Which solvable potential comes closest to a charge screened by a Gaussian cloud?

In the continuum in three dimensions, H = −½∇² + V(r) in atomic units, with V(r) = −erfc(0.005r)/r. With n radial nodes, bound the levels (n = 0, ℓ = 0), (n = 0, ℓ = 2), (n = 1, ℓ = 1) and (n = 2, ℓ = 0) by pointwise comparison with solvable potentials. Errors, in brackets, are relative to the binding energy.

Bounds are rounded outwards (lower ones down, upper ones up). Errors and the gap come from the printed numbers.

Let U be V plus the centrifugal term. If U − W ≥ c everywhere, min–max puts each level above c plus W's level, and U − W ≤ c puts it below. Each c is proved in interval arithmetic, for rounded parameters. Only some of the forms tried are listed. On each side the last is the best, leaving aside any that barely improves on a simpler one or whose fitted range far exceeds the state's radius. Errors are measured from the middle of the node count's interval.

For n = 0, ℓ = 0, U = −erfc(0.005r)/r, and a validated node count gives −0.494358246 < E < −0.494358245.
- The Coulomb form, W = ½[s(s − 1)/r² − b/r], has the level ½[−b²/(2n + 2s)²]. With s = 1 and b = 2: W = −1/r and U − W ≥ 0, tightest at r = ∞. Adding ½[−(2/2)²] ≈ −0.50000 gives E ≥ −0.5000 (1.1%).
- From below, the search found no gain, after rounding, from moving s away from 1 in the Coulomb form.
- The oscillator form, W = ½[s(s − 1)/r² + b²r²], has the level ½[b(4n + 2s + 1)]. With s = 1 and b = 0.301: W = 0.0453005r² and U − W ≤ −0.668, tightest at r ≈ 2.2. Adding ½[0.301·3] ≈ 0.4515 gives E ≤ −0.216 (56%).
- Coulomb, with s = 1 and b = 2: W = −1/r and U − W ≤ 0.005641896, tightest at r = 0. Adding ½[−(2/2)²] ≈ −0.500000000 gives E ≤ −0.49435810 (0.000029%).
- From above, the search found no gain from moving s away from 1 in the Coulomb and oscillator forms.
The gap is 1.1%. This is how far the two best curves lie from U:
r | 0.28 | 0.66 | 1.3 | 2.4 | 3.8
probability inside r | 2% | 15% | 48% | 86% | 98%
Coulomb, below | 0.0056 | 0.0056 | 0.0056 | 0.0056 | 0.0056
Coulomb, above | 4×10⁻⁹ | 2×10⁻⁸ | 8×10⁻⁸ | 3×10⁻⁷ | 7×10⁻⁷

For n = 0, ℓ = 2, U = −erfc(0.005r)/r + 3/r², and a validated node count gives −0.04991958 < E < −0.04991957.
- Kratzer, with s = 2.87 and b = 1.83: W = 2.68345/r² − 0.915/r and U − W ≥ −0.000067, tightest at r ≈ 7.4 and ∞. Adding ½[−(1.83/5.74)²] ≈ −0.050822 gives E ≥ −0.05089 (1.9%).
- The Eckart form, W = ½[s(s − 1)α²/sinh²(αr) − bα coth(αr)], has the level ½[−b²/(2n + 2s)² − α²(n + s)²] if b > 2α(n + s)². With α = 0.0058, s = 2.99 and b = 1.99: W = 0.000100080682/sinh²(0.0058r) − 0.005771 coth(0.0058r) and U − W ≥ 0.0055236, tightest at r ≈ 8.7. Adding ½[−(1.99/5.98)² − 0.017342²] ≈ −0.0555203 gives E ≥ −0.049997 (0.16%).
- Oscillator, with s = 3 and b = 0.0228: W = 3/r² + 0.00025992r² and U − W ≤ −0.11497, tightest at r ≈ 12. Adding ½[0.0228·7] ≈ 0.07980 gives E ≤ −0.0351 (30%).
- Coulomb, with s = 3 and b = 2: W = 3/r² − 1/r and U − W ≤ 0.0056419, tightest at r = 0. Adding ½[−(2/6)²] ≈ −0.05555556 gives E ≤ −0.0499136 (0.012%).

For n = 1, ℓ = 1, U = −erfc(0.005r)/r + 1/r², and a validated node count gives −0.04992211 < E < −0.04992210.
- Coulomb, with s = 2 and b = 2: W = 1/r² − 1/r and U − W ≥ 0, tightest at r = ∞. Adding ½[−(2/6)²] ≈ −0.05556 gives E ≥ −0.0556 (11%).
- Kratzer, with s = 1.92 and b = 1.9: W = 0.8832/r² − 0.95/r and U − W ≥ 0, tightest at r ≈ 4.7 and ∞. Adding ½[−(1.9/5.84)²] ≈ −0.05292 gives E ≥ −0.0530 (6.2%).
- Oscillator, with s = 2 and b = 0.011: W = 1/r² + 0.0000605r² and U − W ≤ −0.06856, tightest at r ≈ 20. Adding ½[0.011·9] ≈ 0.04950 gives E ≤ −0.0190 (62%).
- Coulomb, with s = 2 and b = 2: W = 1/r² − 1/r and U − W ≤ 0.0056419, tightest at r = 0. Adding ½[−(2/6)²] ≈ −0.05555556 gives E ≤ −0.0499136 (0.017%).

For n = 2, ℓ = 0, U = −erfc(0.005r)/r, and a validated node count gives −0.04992338 < E < −0.04992337.
- Coulomb, with s = 1 and b = 2: W = −1/r and U − W ≥ 0, tightest at r = ∞. Adding ½[−(2/6)²] ≈ −0.05556 gives E ≥ −0.0556 (11%).
- Kratzer, with s = 0.98 and b = 1.97: W = −0.0098/r² − 0.985/r and U − W ≥ −0.0001, tightest at r ≈ 1.3 and ∞. Adding ½[−(1.97/5.96)²] ≈ −0.05463 gives E ≥ −0.0548 (9.8%).
- Eckart, with α = 0.0058, s = 1 and b = 2: W = −0.0058 coth(0.0058r) and U − W ≥ 0.005641, tightest at r = 0. Adding ½[−(2/6)² − 0.0174²] ≈ −0.055707 gives E ≥ −0.05007 (0.29%).
- Coulomb, with s = 1 and b = 2: W = −1/r and U − W ≤ 0.0056419, tightest at r = 0. Adding ½[−(2/6)²] ≈ −0.05555556 gives E ≤ −0.0499136 (0.020%).
- Eckart, with α = 0.002, s = 1 and b = 2: W = −0.002 coth(0.002r) and U − W ≤ 0.00565137, tightest at r ≈ 14. Adding ½[−(2/6)² − 0.006²] ≈ −0.05557356 gives E ≤ −0.0499221 (0.0026%).

By these comparisons, the step from (n = 2, ℓ = 0) up to (n = 1, ℓ = 1) is between −0.0031 and 0.0002, which leaves their order open.